Effective mass along ∇z from the ground state's density, in a tetragonal lattice with space group P4₂/nbc

In the infinite continuum, H = −∇² + (∇²√ρ)/√ρ has ground state √ρ, where

ρ = 1 + 0.4 C₁ − 0.25 C₂
C₁ = cos 2x cos z − cos 2y cos z
C₂ = sin 2x cos y sin z + cos x sin 2y sin z

The coordinates are the phases of the reciprocal basis vectors, in which ∇² = ∂x² + ∂y² + 0.25∂z². For small k along ∇z the lowest band is φ|k|². Bound φ = m/m*, which is also a mean-field condensate's superfluid fraction at this density.

Bounds are rounded outwards (lower ones down, upper ones up). Percentages come from the printed numbers.

For periodic u, the state √ρ exp(iκ(z + u)) has energy κ²J, where J = ⟨ρ|∇(z + u)|²⟩ is a mean over the cell. The best u is exact to order κ², so φ = min J/0.25. Subdividing the cell proves 0.19 ≤ ρ ≤ 1.81, so φ ≥ 0.19. By Cauchy–Schwarz, any conserved current also gives a lower bound. A uniform one gives φ ≥ 1/⟨1/ρ⟩ ≥ 0.87, and straight streamlines (Leggett) the mean of each line's harmonic mean, φ ≥ 0.89. At fixed z, ρ averages to 1, so no u(z) improves on φ ≤ 1.

Any u has a residual r = ∇·ρ∇(z + u), and correcting it would lower J by exactly ⟨r (−∇·ρ∇)⁻¹ r⟩. Replacing ρ there by its extremes puts the minimum between J − R/0.19 and J − R/1.81, where R = ⟨r (−∇²)⁻¹ r⟩. These 16 waves are needed, with −∇²f = tf:

wave | t | mean square
f₁ = cos 2x sin z − cos 2y sin z | 4.25 | 1/2
f₂ = sin 2x cos y cos z + cos x sin 2y cos z | 5.25 | 1/4
f₃ = sin 2z | 1 | 1/2
f₄ = sin x sin y sin 2z | 3 | 1/8
f₅ = sin 2x cos y − cos x sin 2y | 5 | 1/2
f₆ = cos 2x sin 2z + cos 2y sin 2z | 5 | 1/2
f₇ = sin 2x cos y cos 2z − cos x sin 2y cos 2z | 6 | 1/4
f₈ = cos 2x cos 2y sin 2z | 9 | 1/8
f₉ = sin 3x sin y sin 2z + sin x sin 3y sin 2z | 11 | 1/4
f₁₀ = cos 3x sin 2y − sin 2x cos 3y | 13 | 1/2
f₁₁ = cos 3x sin 2y cos 2z − sin 2x cos 3y cos 2z | 14 | 1/4
f₁₂ = sin 4x cos y − cos x sin 4y | 17 | 1/2
f₁₃ = cos 4x sin 2z + cos 4y sin 2z | 17 | 1/2
f₁₄ = sin 4x cos y cos 2z − cos x sin 4y cos 2z | 18 | 1/4
f₁₅ = sin 3x sin 3y sin 2z | 19 | 1/8
f₁₆ = cos 4x cos 2y sin 2z + cos 2x cos 4y sin 2z | 21 | 1/4

∇z·∇C₁ = −0.25 f₁ and ∇z·∇C₂ = 0.25 f₂. So u = 0 has r = −0.1 f₁ − 0.0625 f₂ and R = 0.1²×(1/2)/4.25 + 0.0625²×(1/4)/5.25 ≈ 0.0013625, giving 0.9713 ≤ φ ≤ 0.9970. Next vary u in f₁ and f₂.

−∇·(C₁∇f₁) = (1/4) f₃ − (9/2) f₈ + (17/8) f₁₃
−∇·(C₂∇f₁) = −(1/2) f₅ + (5/8) f₇ + (3/2) f₁₀ − (13/8) f₁₁ + 2 f₁₂ − (17/8) f₁₄
−∇·(C₁∇f₂) = −(3/4) f₅ − (7/8) f₇ + (7/4) f₁₀ + (15/8) f₁₁ + (9/4) f₁₂ + (19/8) f₁₄
−∇·(C₂∇f₂) = (1/8) f₃ + (3/8) f₄ + (5/16) f₆ + (11/8) f₉ − (17/16) f₁₃ + (19/8) f₁₅ − (21/16) f₁₆

With coefficients c₁ and c₂, J = 0.25 + 0.1 c₁ + 0.03125 c₂ + 2.125 c₁² + 1.3125 c₂². Near its minimum, u = −0.024 f₁ − 0.012 f₂ has J ≈ 0.24864 and
r = 0.002 f₁ + 0.0005 f₂ + 0.002025 f₃ − 0.001125 f₄ − 0.0006 f₅ − 0.0009375 f₆ − 0.00795 f₇ − 0.0432 f₈ − 0.004125 f₉ − 0.0006 f₁₀ + 0.01875 f₁₁ − 0.0012 f₁₂ + 0.0235875 f₁₃ + 0.02415 f₁₄ − 0.007125 f₁₅ + 0.0039375 f₁₆.
Then R ≈ 6.30×10⁻⁵ (its largest parts being 41% from f₈, 26% from f₁₃ and 13% from f₁₄), so 0.9932 ≤ φ ≤ 0.9945. The best u has the symmetry of ∇z·∇ρ, and all such waves up to a cutoff give:

symmetrized waves in u | J/0.25 ≤ | φ ≥ | φ ≤ | width/(1 − φ) | time
7 with t ≤ 5.25 | 0.9946 | 0.9933 | 0.9945 | 21% | 1 ms
17 with t ≤ 10.25 | 0.99443 | 0.99371 | 0.99436 | 11% | 1 ms
39 with t ≤ 17.25 | 0.99433 | 0.99405 | 0.99430 | 4.4% | 2 ms
88 with t ≤ 30 | 0.994271 | 0.994237 | 0.994268 | 0.54% | 2 ms
197 with t ≤ 52.25 | 0.9942627 | 0.9942597 | 0.9942624 | 0.047% | 3 ms
443 with t ≤ 89 | 0.99426188 | 0.99426166 | 0.99426186 | 0.0035% | 13 ms

So 1.00577125 ≤ m*/m ≤ 1.00577146. Second order in ρ − 1 gives 1 − 0.0013625/0.25, which is provably too high, by about 5.0% of 1 − φ. Along ∇x, φ lies in [0.95158, 0.95163], so that direction is heavier.

Changing the modulation gives:

ρ | second order | certified φ
1 + 0.2 C₁ − 0.125 C₂ | 0.99864 | [0.99862, 0.99863]
1 − 0.25 C₂ | 0.99926 | [0.99925, 0.99926]
1 + 0.4 C₁ | 0.99529 | [0.99510, 0.99511]